A four-state model of the dipole moment μ_z of 1H-1,2,3-triazole, bounded by hand

1H-1,2,3-Triazole, C₂H₃N₃, is the planar ring NH–N–N–CH–CH, numbered 1 to 5 in that order. The ring atoms lie on a circle in the yz plane, with z pointing from its centre to N1 and numbers increasing from +z towards +y, and outside bonds are radial. It has N1–N2 = 1.34, N2–N3 = 1.29, N3–C4 = 1.36, C4–C5 = 1.38, C5–N1 = 1.35, N–H = 1.01 and C–H = 1.09 Å. Take the Coulomb Hamiltonian Ĥ of 6 π electrons (30 more are frozen) in 5 orbitals: π₁² π₂² π₃² of Hartree–Fock (RHF) in cc-pVDZ, and the 2 virtual π combinations closest to the STO-3G space. A is the dipole moment μ_z, Σqz over all charges q, about the centre of nuclear charge (in D).

Keep only the RHF determinant Φ and the normalized parts π₂² → π₄² of ĤΦ, π₂ → π₄ of AΦ and π₃² → π₄² of ĤΦ. In that order, rounding defines a finite model. With rows separated by semicolons, the energy above Φ's, in 0.01 Eh, is
H = [0, 9, 0, 8; 9, 80, −4, 2; 0, −4, 45, 1; 8, 2, 1, 74],
and A = 2.679 + 0.1B, with
B = [0, 0, 40, 0; 0, −23, 40, 0; 40, 40, −12, 0; 0, 0, 0, −35].
Enclose ⟨B⟩ in the lowest eigenvector ψ of H, whose eigenvalue is E₀. Bounds are rounded outwards.

The bounds on s² and 2sΔ, and the second proof's energy U, are rounded up before they are used. Widths and the percentage come from the printed numbers.

Without its first row and column, H has Gershgorin discs that start at 80 − 4 − 2 = 74, 45 − 4 − 1 = 40 and 74 − 2 − 1 = 71. By interlacing, its second eigenvalue is at least β = 40. The discs of B give −92 ≤ B ≤ 68. A trial vector with mean energy U and variance σ² is within an angle of ψ whose sine s obeys s² ≤ σ²/(σ² + (β − U)²). If B has mean b and variance Δ² in it, splitting ψ along and across it gives b − 2sΔ − s²(b + 92) ≤ ⟨B⟩ ≤ b + 2sΔ + s²(68 − b).

Φ itself has U = b = 0, σ² = 9² + 8² = 145 and Δ² = 40² = 1600. So s² ≤ 145/(145 + 40²) ≈ 0.0831, 2sΔ ≤ 23.1, and ⟨B⟩ lies in [−31, 29].

First-order perturbation theory gives (1, −9/80, 0/45, −8/74), and 20 times that rounds to v = (20, −2, 0, −2). Then v·v = 408, Hv = (−34, 16, 6, 8) and Bv = (0, 46, 720, 70), so U = −728/408 ≈ −1.784314, σ² = 1512/408 − U² ≈ 0.52211, b = −232/408 ≈ −0.569 and Δ² = 525416/408 − b² ≈ 1287. So s² ≤ 0.52211/(0.52211 + 41.784²) ≈ 0.000299, 2sΔ ≤ 1.25, and ⟨B⟩ lies in [−1.9, 0.8].

Correcting each entry but the first by its residual over H_ii − U gives (20, −2 − 12.4/81.8, −6/46.8, −2 − 4.4/75.8), and 5 times that rounds to v = (100, −11, −1, −10). Then v·v = 10222, Hv = (−179, 4, −11, 37) and Bv = (−40, 213, 3572, 350), so U = −18303/10222 ≈ −1.7905498, σ² = 33547/10222 − U² ≈ 0.075775, b = −13415/10222 ≈ −1.312 and Δ² = 12928653/10222 − b² ≈ 1263. So s² ≤ 0.075775/(0.075775 + 41.791²) ≈ 4.34×10⁻⁵, 2sΔ ≤ 0.469, and ⟨B⟩ lies in [−1.79, −0.84].

A second proof needs no gap. If H + λB − L is positive, its mean in ψ gives λ⟨B⟩ ≥ L − E₀ ≥ L − U, with U = −1.7905 from the last v. Each L is just under the lowest eigenvalue of H + λB, found numerically, at the best of 12 round λ of each sign. For λ = 0.01 and L = −1.8057 that matrix is [1.8057, 9, 0.4, 8; 9, 81.5757, −3.6, 2; 0.4, −3.6, 46.6857, 1; 8, 2, 1, 75.4557]. Eliminating from the last row up, exactly but shown rounded, leaves [0.95752, 8.78796, 0.29398; 8.78796, 81.52269, −3.62651; 0.29398, −3.62651, 46.67245], then [0.95567, 8.8108; 8.8108, 81.2409], and finally 0.95567 − 8.8108²/81.2409 ≈ 0.0001. All pivots are positive, so ⟨B⟩ ≥ (−1.8057 + 1.7905)/0.01 = −1.52.

For λ = −0.005 and L = −1.7869 that matrix is [1.7869, 9, −0.2, 8; 9, 81.9019, −4.2, 2; −0.2, −4.2, 46.8469, 1; 8, 2, 1, 75.9619]. Eliminating from the last row up, exactly but shown rounded, leaves [0.94437, 8.78937, −0.30532; 8.78937, 81.84924, −4.22633; −0.30532, −4.22633, 46.83374], then [0.94238, 8.76182; 8.76182, 81.46785], and finally 0.94238 − 8.76182²/81.46785 ≈ 5×10⁻⁵. All pivots are positive, so ⟨B⟩ ≤ (−1.7869 + 1.7905)/(−0.005) = −0.72.

The second proof's interval is 1.2 times narrower than the first proof's best. Together they put ⟨B⟩ in [−1.52, −0.84], and this model's ⟨A⟩ in [2.527, 2.595] D. Diagonalization (uncertified) gives E₀ = −1.7917, a second eigenvalue of 44.5 against β = 40, and ⟨B⟩ = −1.114, of whose size the width is 61%. With all ¹A′ states of these orbitals, ⟨A⟩ would be 2.61; the bounds cover neither the truncation nor the rounding.